A few dressed operators in place of all of T1 and T2: 8 electrons in 6 orbitals of isoxazole with its C2–H7 bond stretched to 1.55 Å

Isoxazole (C₃H₃NO, SMILES c1cnoc1, with its heavy atoms numbered from the left), with its C2–H7 bond stretched from 1.07 to 1.55 Å. Bond lengths in Å: C2–N 1.30. We keep 8 electrons in 6 atom-centred combinations of RHF/6-31G orbitals, and freeze the other 28. They are 1 = p(O), 2 = sp(N), 3 = p(C2), 4 = p(N), 5 = sp(C2→H7), 6 = s(H7).

H = Σ h_pq E_pq + ½ Σ (pq|rs)(E_pq E_rs − δ_qr E_ps), where E_pq = a_p†a_q + b_p†b_q, and a and b annihilate up and down electrons. Our bounds are for this finite model, defined by these rounded integrals, with h_pq = h_qp, (pq|rs) = (qp|rs) = (rs|pq) and all others zero. All energies are in millihartree.
h11 = −2830, h22 = −3437, h33 = −2562, h44 = −3268, h55 = −2778, h66 = −2046, h13 = 18, h14 = −159, h25 = −27, h26 = 4, h34 = −122, h56 = −187
(11|11) = 722, (11|22) = 306, (11|33) = 239, (11|44) = 333, (11|55) = 214, (11|66) = 148, (22|22) = 790, (22|33) = 295, (22|44) = 640, (22|55) = 292, (22|66) = 202, (33|33) = 572, (33|44) = 335, (33|55) = 563, (33|66) = 296, (44|44) = 696, (44|55) = 318, (44|66) = 206, (55|55) = 743, (55|66) = 397, (66|66) = 716
(12|12) = 1, (13|13) = 2, (14|14) = 3, (23|23) = 2, (24|24) = 85, (25|25) = 1, (34|34) = 5, (35|35) = 62, (36|36) = 2, (45|45) = 2, (56|56) = 10
(11|13) = 2, (11|14) = 7, (11|25) = 1, (11|26) = −1, (11|56) = −6, (22|13) = 4, (22|14) = 9, (22|25) = −4, (22|26) = 5, (22|34) = −14, (22|56) = −3, (33|13) = 10, (33|14) = −2, (33|25) = −1, (33|26) = −1, (33|34) = −10, (33|56) = −15, (44|13) = 5, (44|14) = 12, (44|25) = −1, (44|26) = 2, (44|34) = −11, (44|56) = −5, (55|13) = 11, (55|14) = −1, (55|25) = −6, (55|34) = −14, (55|56) = −11, (66|13) = 4, (66|14) = −1, (66|25) = −2, (66|26) = −1, (66|34) = −4, (66|56) = −3
(13|34) = −1, (13|56) = −1, (14|34) = 1, (15|35) = 1, (16|24) = −1, (23|24) = −6, (23|35) = −5, (23|45) = 1, (24|35) = 7, (24|36) = 1, (24|45) = −5, (24|46) = −1, (25|34) = 1, (34|56) = 1, (35|36) = 1, (35|45) = −5, (35|46) = 1

Can we bound the energy E of the lowest singlet to within 0.4 with a few well-chosen sums of cubic operators? The variational 2-RDM (two-electron reduced density matrix) lower bound, or bootstrap, is a semidefinite program. Its unknowns are the one- and two-body moments (expectation values), and it minimizes ⟨H⟩ under conditions that the true state meets. The moments that it finds, the minimizer, need not be those of any state. They can be taken real, and averaged over spin rotations and the changes of orbitals' signs that leave H unchanged. We start with the sum rules ⟨N⟩ = 8, ⟨E_pq N⟩ = 8⟨E_pq⟩ and ⟨S²⟩ = 0, and with ⟨O†O⟩ ≥ 0 for every O that removes two electrons (the P condition), adds two (Q) or moves one (G). The three-index conditions T1 and T2 are large, so we impose them only on a few chosen operators, such as eigenvectors of their matrices at the current minimizer. Each can give a separate inequality, or a row of a small matrix, which covers their combinations too. At each step we try further conditions, shortlist them by their results, and from that list keep the cheapest that meets the target, or else the cheapest that gains at least half as much as the best.

For orbital 1, say, α1 = a1†a1, β1 = b1†b1, α1′ = 1 − α1, n1 = E11, m1 = 2 − n1, S1 is its spin, and s1 projects on single occupation. A configuration lists the number of electrons in each orbital. The upper bound comes from a trial state, here the lowest singlet eigenvector, at −14348.915. Its main configurations, with their weights rounded down, are 221111 39.4%, 220211 13.7%, 221120 12.7%, 221102 7.3%, 222011 6.0%, 220220 5.7%. Numbers are computed in floating point unless they are called proved. Proved bounds are rounded outwards. Unproved energies and gains can be off by 1 in their last digit, as we round them so that they add up. Working uses the printed numbers, an expectation value given without working uses the unrounded moments, and a 0 may be a small number rounded.

Step 1. P, Q and G give −14351.358, which leaves a gap of 2.443. We show a few of the moments, rounded, in units of 10⁻⁴. We mostly pick ones that differ a lot from the trial state's, or that a test below depends on.
moment | meaning | trial state | minimizer
S3·S5 | spin correlation of p(C2) and sp(C2→H7) | 275 | 354
S3·S6 | spin correlation of p(C2) and s(H7) | −301 | −357
S4·S5 | spin correlation of p(N) and sp(C2→H7) | −271 | −341
S4·S6 | spin correlation of p(N) and s(H7) | 247 | 338
S5·S6 | spin correlation of sp(C2→H7) and s(H7) | −4884 | −4939
E53² | a pair from p(C2) to sp(C2→H7) | −76 | −115
E53E54 | electrons from p(C2) to sp(C2→H7) and from p(N) to sp(C2→H7) | 46 | 250
Against the trial state, the minimizer changes the terms of H that move no electrons by −4.21. Among the others, it saves most on moving a pair from p(C2) to sp(C2→H7) (−0.24), then two electrons from p(C2) and p(N) to sp(C2→H7) (−0.20), then a pair from sp(N) to p(N) (−0.14).

Erdahl's T1 condition is ⟨O†O + OO†⟩ ≥ 0 for any sum O of products of three annihilators. The three-body terms cancel. T2 is like T1, but for products of a creator followed by two annihilators.
We count one eigenvector for each spin multiplet, and mark the quartets with a star. T1's lowest eigenvalues are −50, −48, −46, −42, −19, −19, −17, −16. T2's lowest eigenvalues are −89, −87, −83, −82, −69, −66, −66, −59.

To find the numbered tests, we scan thousands of simple three-index inequalities at the minimizer, and pick a few that it breaks, favouring short ones with a large estimated gain.

(1) This tests the amplitude for moving an electron from sp(N) to sp(C2→H7) with the T1 operators u = b3a5a6, v = a2b3a6 and w = a3a5b6, writing (u,v) for ⟨u†v + vu†⟩.
(u,u) = ⟨β3α5α6 + β3′α5′α6′⟩ = ⟨1 − β3 − α5 − α6 + β3α5 + β3α6 + α5α6⟩ = 10000 − 4536 − 5509 − 4519 + 2305 + 2240 + 29 = 10
(v,v) = ⟨α2β3α6 + α2′β3′α6′⟩ = ⟨α2′ − α2′β3 − α2′α6 + β3α6⟩ = 38 − 17 − 34 + 2240 = 2227
(w,w) = ⟨α3α5β6 + α3′α5′β6′⟩ = ⟨1 − α3 − α5 − β6 + α3α5 + α3β6 + α5β6⟩ = 10000 − 4536 − 5509 − 4519 + 2542 + 2240 + 3322 = 3540
(u,v) = ⟨a5†a2 − a5†a2β3 − a5†a2α6⟩ = 337 − 133 − 336 = −132
(u,w) = ⟨−a3†b6†b3a6⟩ = −238
(v,w) = 0
For O = 15u + v + w, (O,O) = 225(10) + 2227 + 3540 + 30(−132) + 30(−238) + 2(0) = −3083, which is impossible. The trial state gives 1397. Mixing in 3083/4480 ≈ 69% of the trial state would repair it, so alone it can close at most that much of the gap.

T2′ extends T2 by letting each of its two squares add its own single annihilators, on any of the same orbitals, to O. Three sets in braces give the orbitals for each of O's three factors.
A condition's cost is its number of Lagrange multipliers: one for an equation or inequality, and r(r + 1)/2 for each spin block with r rows, which makes 2034 for P, Q and G. Its gain is the rise in the bound when we add it and solve again.
To search for good orbitals for a type of condition, we estimate the gains of many choices, solve with up to three of the most promising, and list the best. Other candidates may just take the orbitals of a numbered test. In all we solve with 12 conditions, and list 11.
condition | cost | gain
lowest T1 eigenvector | 1 | 1.047
lowest T2 eigenvector | 1 | 1.132
(1) alone | 1 | 0.398
6 lowest T1 eigenvectors as separate inequalities | 6 | 1.271
6 lowest T2 eigenvectors as separate inequalities | 6 | 1.334
12 lowest T1 eigenvectors as separate inequalities | 12 | 1.279
6 lowest T1 eigenvectors as one matrix | 21 | 1.314
6 lowest T2 eigenvectors as one matrix | 21 | 1.365
12 lowest T2 eigenvectors as one matrix | 58 | 1.502
T1 on {3,5}{4,6}{5,6} | 88 | 0.979
T2′ on the commutators [H, a_p] | 171 | 0.000
We keep the lowest T2 eigenvector, and the gap falls to 1.311.

Step 2.
moment | meaning | trial state | minimizer
s6 | s(H7) singly occupied | 6585 | 6594
S3·S6 | spin correlation of p(C2) and s(H7) | −301 | −250
S4·S5 | spin correlation of p(N) and sp(C2→H7) | −271 | −222
E53² | a pair from p(C2) to sp(C2→H7) | −76 | −144
E65m5 | an electron from sp(C2→H7) to s(H7), times holes in sp(C2→H7) | 3966 | 3941

T1's lowest eigenvalues are −20, −19, −18, −15, −9.2, −6.7, −6.1, −4.3. T2's lowest eigenvalues are −38, −36, −32, −31, −29, −28, −24, −23. The lowest eigenvector of T2 begins 0.31 a5†b5a3 + 0.28 b4†b6b5 − 0.25 a3†b5a5 + 0.25 a5†b6a3 + 0.24 b3†b6b5. These terms carry 36% of its weight, and on their own give ⟨O†O + OO†⟩ = 454, so the small terms are what makes it negative.

(2) This tests the amplitude for moving an electron from sp(C2→H7) to s(H7) with the T1 operators u = a5a6b6 and v = a5b5a6.
(u,u) = ⟨α5α6β6 + α5′α6′β6′⟩ = ⟨1 − α5 − α6 − β6 + α5α6 + α5β6 + α6β6⟩ = 8
(v,v) = ⟨α5β5α6 + α5′β5′α6′⟩ = ⟨1 − α5 − β5 − α6 + α5β5 + α5α6 + β5α6⟩ = 22
(u,v) = ⟨b6†b5 − b6†b5α5 − b6†b5α6⟩ = −18
For O = 3u + 2v, (O,O) = 9(8) + 4(22) + 12(−18) = −56, which is impossible. The trial state gives 34. So alone it can close at most 56/90 ≈ 62% of the gap.

Eigenvectors halfway to the trial state are taken at the mean of its moments and the minimizer's.
We solve with 12 conditions, and list 10.
condition | cost | gain
lowest T1 eigenvector | 1 | 0.161
(2) alone | 1 | 0.070
6 lowest T1 eigenvectors as separate inequalities | 6 | 0.296
6 lowest T2 eigenvectors as separate inequalities | 6 | 0.379
10 lowest T1 eigenvectors as separate inequalities | 10 | 0.341
6 lowest T1 eigenvectors as one matrix | 21 | 0.390
6 lowest T2 eigenvectors as one matrix | 21 | 0.388
6 lowest T2 eigenvectors halfway to the trial state as one matrix | 21 | 0.404
6 lowest T2 eigenvectors in one matrix with those kept | 28 | 0.411
T1 on {4,5}{5,6}{3,4,6} | 130 | 0.155
We keep the 6 lowest T2 eigenvectors as separate inequalities, and the gap falls to 0.932.

Step 3. The unit is now 10⁻⁵.
moment | meaning | trial state | minimizer
s6 | s(H7) singly occupied | 65854 | 65900
S3·S6 | spin correlation of p(C2) and s(H7) | −3007 | −4096
S4·S5 | spin correlation of p(N) and sp(C2→H7) | −2707 | −3657
E53² | a pair from p(C2) to sp(C2→H7) | −763 | −1330
E63² | a pair from p(C2) to s(H7) | −581 | −971

T1's lowest eigenvalues are −108, −105, −74, −71, −47, −37, −22, −17. T2's lowest eigenvalues are −190, −167, −158, −145, −137, −132, −127, −118. The lowest eigenvector of T2 begins 0.39 a4†b6a6 + 0.28 a3†b5a5 − 0.25 a4†b4a4 − 0.25 a6†a6b4 − 0.25 a4†b5a5. These terms carry 42% of its weight, and on their own give ⟨O†O + OO†⟩ = 6104.

(3) This tests the amplitude for moving an electron from sp(N) to s(H7) with the T1 operators u = a5a6b6, v = a2a5b6 and w = a3b3a5.
(u,u) = ⟨α5α6β6 + α5′α6′β6′⟩ = ⟨1 − α5 − α6 − β6 + α5α6 + α5β6 + α6β6⟩ = 77
(v,v) = ⟨α2α5β6 + α2′α5′β6′⟩ = ⟨α2′ − α2′α5 − α2′β6 + α5β6⟩ = 32780
(w,w) = ⟨α3β3α5 + α3′β3′α5′⟩ = ⟨1 − α3 − β3 − α5 + α3β3 + α3α5 + β3α5⟩ = 15006
(u,v) = ⟨a6†a2 − a6†a2α5 − a6†a2β6⟩ = 1591
(u,w) = ⟨a6†b6†b3a3⟩ = −486
(v,w) = ⟨−a3†b3†b6a2⟩ = −252
For O = 20u − v + w, (O,O) = 400(77) + 32780 + 15006 − 40(1591) + 40(−486) − 2(−252) = −3990, which is impossible. The trial state gives 15293.

We solve with 11 conditions, and list 10.
condition | cost | gain
lowest T1 eigenvector | 1 | 0.071
lowest T2 eigenvector | 1 | 0.083
6 lowest T1 eigenvectors as separate inequalities | 6 | 0.167
6 lowest T2 eigenvectors as separate inequalities | 6 | 0.290
(3) with any coefficients | 6 | 0.028
10 lowest T1 eigenvectors as separate inequalities | 10 | 0.170
6 lowest T1 eigenvectors as one matrix | 21 | 0.306
6 lowest T2 eigenvectors as one matrix | 21 | 0.315
T1 on {3,6}{4,5}{5,6} | 88 | 0.104
6 lowest T2 eigenvectors in one matrix with those kept | 91 | 0.380
We keep the 6 lowest T2 eigenvectors as separate inequalities, and the gap falls to 0.642.

Step 4.
moment | meaning | trial state | minimizer
S2·S5 | spin correlation of sp(N) and sp(C2→H7) | −122 | −140
S3·S5 | spin correlation of p(C2) and sp(C2→H7) | 2754 | 3080
S3·S6 | spin correlation of p(C2) and s(H7) | −3007 | −3333
E41 | an electron from p(O) to p(N) | 27431 | 27557
E62E25 | electrons from sp(N) to s(H7) and from sp(C2→H7) to sp(N) | −177 | −205
Against the trial state, the minimizer changes the terms of H that move no electrons by −0.80. Among the others, it saves most on moving an electron from p(O) to p(N) (−0.34), then a pair from p(C2) to sp(C2→H7) (−0.15).

T1's lowest eigenvalues are −96, −79, −66, −65, −49, −44, −9.2. T2's lowest eigenvalues are −167, −158, −137, −123, −118, −118, −105, −100. The lowest eigenvector of T2 begins 0.39 b3†b6b5 + 0.34 a5†b6a3 + 0.27 a3†b5a5 + 0.25 a6†b5a3 − 0.25 a3†b6a6. These terms carry 47% of its weight, and on their own give ⟨O†O + OO†⟩ = 506.

(4) This tests the amplitude for moving an electron from sp(N) to s(H7) with the T2 operators u = b2†a2a5, v = b2†a2a6 and w = b6†a2a5.
(u,u) = ⟨α2β2′α5 + α2′β2α5′⟩ = ⟨α2′ − α2′β2′ − α2′α5 + β2′α5⟩ = 342 − 70 − 312 + 219 = 179
(v,v) = ⟨α2β2′α6 + α2′β2α6′⟩ = ⟨α2′ − α2′β2′ − α2′α6 + β2′α6⟩ = 342 − 70 − 301 + 122 = 93
(w,w) = ⟨α2α5β6′ + α2′α5′β6⟩ = ⟨α5 − α2′α5 + α2′β6 − α5β6⟩ = 54929 − 312 + 122 − 32954 = 21785
(u,v) = ⟨−a6†a5α2′ + a6†a5β2′⟩ = −25 + 152 = 127
(u,w) = ⟨b6†b2α2′ − b6†b2α5⟩ = 2 − (−1987) = 1989
(v,w) = ⟨−a6†b6†b2a5⟩ = 1288
For O = 15u − 6v − w, (O,O) = 225(179) + 36(93) + 21785 − 180(127) − 30(1989) + 12(1288) = −1666, which is impossible. The trial state gives 2246. So alone it can close at most 1666/3912 ≈ 43% of the gap.

condition | cost | gain
(4) alone | 1 | 0.003
6 lowest T1 eigenvectors as separate inequalities | 6 | 0.120
6 lowest T2 eigenvectors as separate inequalities | 6 | 0.152
7 lowest T1 eigenvectors as separate inequalities | 7 | 0.124
6 lowest T1 eigenvectors as one matrix | 21 | 0.135
6 lowest T1 eigenvectors halfway to the trial state as one matrix | 21 | 0.148
6 lowest T2 eigenvectors as one matrix | 21 | 0.172
12 lowest T2 eigenvectors as one matrix | 51 | 0.189
6 lowest T2 eigenvectors in one matrix with those kept | 190 | 0.294
We keep the 6 lowest T2 eigenvectors in one matrix with those kept, and the gap falls to 0.348.

These four additions cost 203, and meet the target. Leaving out each addition in turn would lose 0.000, 0.000, 0.000 and 0.294. So step 2's addition, the costliest that the target can spare, could now be dropped, which would save 6 and leave a gap of 0.348. For comparison, P, Q and G would leave 0.314 with all of T1 at a cost of 2695, or 0.027 with all of T2′ at a cost of 30201.

For the conditions that we kept, the Lagrange multipliers write H as a constant plus terms with nonnegative expectation values (a sum-of-squares certificate, too long to print). Rounding them and the trial state, checking in exact arithmetic and rounding the result outwards proves −14349.264 ≤ E ≤ −14348.914.
Evaluating the certificate in the trial state shows where the remaining gap is, rounded so as to add up: 0.010 in P, 0.092 in Q, 0.115 in G and 0.131 in step 4's addition. The other conditions have under 0.001 each.